When does the well r e^(−r) + 4e^(−2r) first bind in the s wave? Pointwise and averaged bounds

Take H = −∇² − g v(r) (ħ = 1, mass ½) in the continuum in three dimensions, with v(r) = r e^(−r) + 4e^(−2r). Bound states with ℓ = 0 appear at g = g₁, g₂, …. Write the radial function at zero energy as f/r, and bound g₁ by iterating from f₀ = 1. Compare the start 1 − e^(−2r), and the case of v multiplied by e^(−r).

Bounds are rounded outwards (lower ones down, upper ones up), and Temple's parameter ρ is rounded down. Errors and gaps come from the printed numbers.

Let h = Gf be the bounded solution of −h″ = v f with h(0) = 0. G has a positive kernel and eigenvalues 1/gⱼ, so g₁ lies between the extremes of f/Gf for any positive f (Collatz–Wielandt). Put fₙ₊₁ = Gfₙ.

v f₀ = r e^(−r) + 4e^(−2r)
f₁ = 3 − (2 + r)e^(−r) − e^(−2r)
f₀/f₁ has its minimum 1/3 = 1/3 ≈ 0.33333 at r = ∞, and diverges at r = 0.
v f₁ = 3r e^(−r) + (12 − 2r − r²)e^(−2r) − (8 + 5r)e^(−3r) − 4e^(−4r)
f₂ = 1429/216 − (6 + 3r)e^(−r) − (17/8 − r − r²/4)e^(−2r) + (34/27 + 5r/9)e^(−3r) + e^(−4r)/4
f₁/f₂ has its minimum 3/(1429/216) = 648/1429 ≈ 0.45346 at r = ∞, and has its maximum, from the slopes, 3/(145/36) = 108/145 ≈ 0.74483 at r = 0.
v f₂ = 1429r e^(−r)/216 + (1429/54 − 6r − 3r²)e^(−2r) − (24 + 113r/8 − r² − r³/4)e^(−3r) − (17/2 − 142r/27 − 14r²/9)e^(−4r) + (136/27 + 89r/36)e^(−5r) + e^(−6r)
f₃ = 8778067/648000 − (1429/108 + 1429r/216)e^(−r) − (431/108 − 3r − 3r²/4)e^(−2r) + (1171/324 + 295r/216 − r²/6 − r³/36)e^(−3r) + (571/1728 − 23r/54 − 7r²/72)e^(−4r) − (1627/6750 + 89r/900)e^(−5r) − e^(−6r)/36
f₂/f₃ has its minimum (1429/216)/(8778067/648000) = 4287000/8778067 ≈ 0.48838 at r = ∞, and has its maximum, from the slopes, (145/36)/(82573/10800) = 43500/82573 ≈ 0.52681 at r = 0. Then f₄ is found in the same way, but not written out.

G is symmetric, so aᵢ₊ⱼ = ∫₀^∞ v fᵢ fⱼ dr depends only on i + j, and each aₖ/aₖ₊₁ is a Rayleigh quotient above g₁.
a₀ = 1 + 2 = 3
a₁ = 3 + 6 − 1/2 − 1/4 − 8/3 − 5/9 − 1 = 145/36 ≈ 4.027778, a₀/a₁ = 108/145 ≈ 0.7448276
a₂ = 82573/10800 ≈ 7.645648, a₁/a₂ = 43500/82573 ≈ 0.5268066
a₃ ≈ 15.151575, a₂/a₃ ≈ 0.5046108
a₄ ≈ 30.261434, a₃/a₄ ≈ 0.5006893

Temple's inequality needs a number ρ ≤ g₂. Here Tr G = ∫ r v dr = 3, so g₁ ≤ a₁/a₂ ≤ 0.5269 gives g₂ ≥ 1/(3 − 1/0.5269) ≥ 0.907. With ρ = 0.907, g₁ ≥ (ρaₖ₊₁ − aₖ)/(ρaₖ₊₂ − aₖ₊₁) if the numerator is positive, and k = 0 gives about 0.653194/2.90683. The row for fₙ gives the extremes of fₙ₋₁/fₙ, and then Temple's lower and Rayleigh's upper bound from the unrounded moments up to a₂ₙ, each pair with its relative gap.

iterate | least ratio | greatest | gap/g₁ | Temple | Rayleigh | gap/g₁
f₁ | 0.333 | none | open | 0.224 | 0.527 | 61%
f₂ | 0.453 | 0.745 | 58% | 0.4958 | 0.50069 | 0.98%
f₃ | 0.488 | 0.527 | 7.8% | 0.49954 | 0.499745 | 0.041%
f₄ | 0.4971 | 0.5047 | 1.5% | 0.4996942 | 0.4997032 | 0.0018%

A validated node count gives 0.49970118 < g₁ < 0.49970119, and g₂ ≈ 2.352. Measured from the middle of that interval, the last step divided the least ratio's error by 4.5 and Rayleigh's by 22. Knowing g₂ ≥ 2.35 would raise Temple's bound at f₂ to 0.499627, and cut its error from 0.78% to 0.015%.

Starting instead from f₀ = 1 − e^(−2r):
v f₀ = r e^(−r) + 4e^(−2r) − r e^(−3r) − 4e^(−4r)
f₁ = 289/108 − (2 + r)e^(−r) − e^(−2r) + (2/27 + r/9)e^(−3r) + e^(−4r)/4
f₀/f₁ has its minimum 1/(289/108) = 108/289 ≈ 0.37370 at r = ∞, and has its maximum, from the slopes, 2/(17/9) = 18/17 ≈ 1.0588 at r = 0.
v f₁ = 289r e^(−r)/108 + (289/27 − 2r − r²)e^(−2r) − (8 + 5r)e^(−3r) − (4 − 2r/27 − r²/9)e^(−4r) + (8/27 + 25r/36)e^(−5r) + e^(−6r)
f₂ = 492409/86400 − (289/54 + 289r/108)e^(−r) − (389/216 − r − r²/4)e^(−2r) + (34/27 + 5r/9)e^(−3r) + (847/3456 − 5r/432 − r²/144)e^(−4r) − (31/1350 + r/36)e^(−5r) − e^(−6r)/36
f₁/f₂ has its minimum (289/108)/(492409/86400) = 231200/492409 ≈ 0.46953 at r = ∞, and has its maximum, from the slopes, (17/9)/(4777/1440) = 160/281 ≈ 0.56940 at r = 0.
a₀ = 1 + 2 − 2/9 − 2 + 1/25 + 2/3 = 334/225 ≈ 1.484444
a₁ = 2650441/952560 ≈ 2.782440, a₀/a₁ = 7070112/13252205 ≈ 0.5335046
a₂ ≈ 5.492346, a₁/a₂ ≈ 0.5066032
So a₁/a₂ gives g₁ ≤ 0.5067, an error of 1.4% instead of 5.5%, and f₁/f₂ lies between 0.469 and 0.570, a gap of 20% instead of 58%.

For v multiplied by e^(−r), from f₀ = 1:
v f₀ = r e^(−2r) + 4e^(−3r)
f₁ = 25/36 − (1/4 + r/4)e^(−2r) − 4e^(−3r)/9
f₀/f₁ has its minimum 1/(25/36) = 36/25 = 1.44 at r = ∞, and diverges at r = 0.
v f₁ = 25r e^(−2r)/36 + 25e^(−3r)/9 − (r/4 + r²/4)e^(−4r) − (1 + 13r/9)e^(−5r) − 16e^(−6r)/9
f₂ = 615319/1728000 − (25/144 + 25r/144)e^(−2r) − 25e^(−3r)/81 + (7/512 + r/32 + r²/64)e^(−4r) + (71/1125 + 13r/225)e^(−5r) + 4e^(−6r)/81
f₁/f₂ has its minimum (25/36)/(615319/1728000) = 1200000/615319 ≈ 1.9502 at r = ∞, and has its maximum, from the slopes, (19/12)/(45103/86400) = 136800/45103 ≈ 3.0331 at r = 0.
a₀ = 1/4 + 4/3 = 19/12 ≈ 1.583333
a₁ = 25/144 + 25/27 − 1/64 − 1/128 − 1/5 − 13/225 − 8/27 = 45103/86400 ≈ 0.5220255, a₀/a₁ = 136800/45103 ≈ 3.033058
a₂ = 14961901/64012032 ≈ 0.2337358, a₁/a₂ ≈ 2.233400
a₃ ≈ 0.1084018, a₂/a₃ ≈ 2.156198
a₄ ≈ 0.05058079, a₃/a₄ ≈ 2.143142
Tr G = 25/36 ≈ 0.69444 and g₁ ≤ a₁/a₂ ≤ 2.234 allow ρ = 4.05. Temple's quotient at f₂ is about 0.205292/0.0964504, so the moments give 2.128 ≤ g₁ ≤ 2.1432, while f₁/f₂ lies between 1.95 and 3.04. These gaps are 0.71% and 51% of the node count's g₁ ≈ 2.140.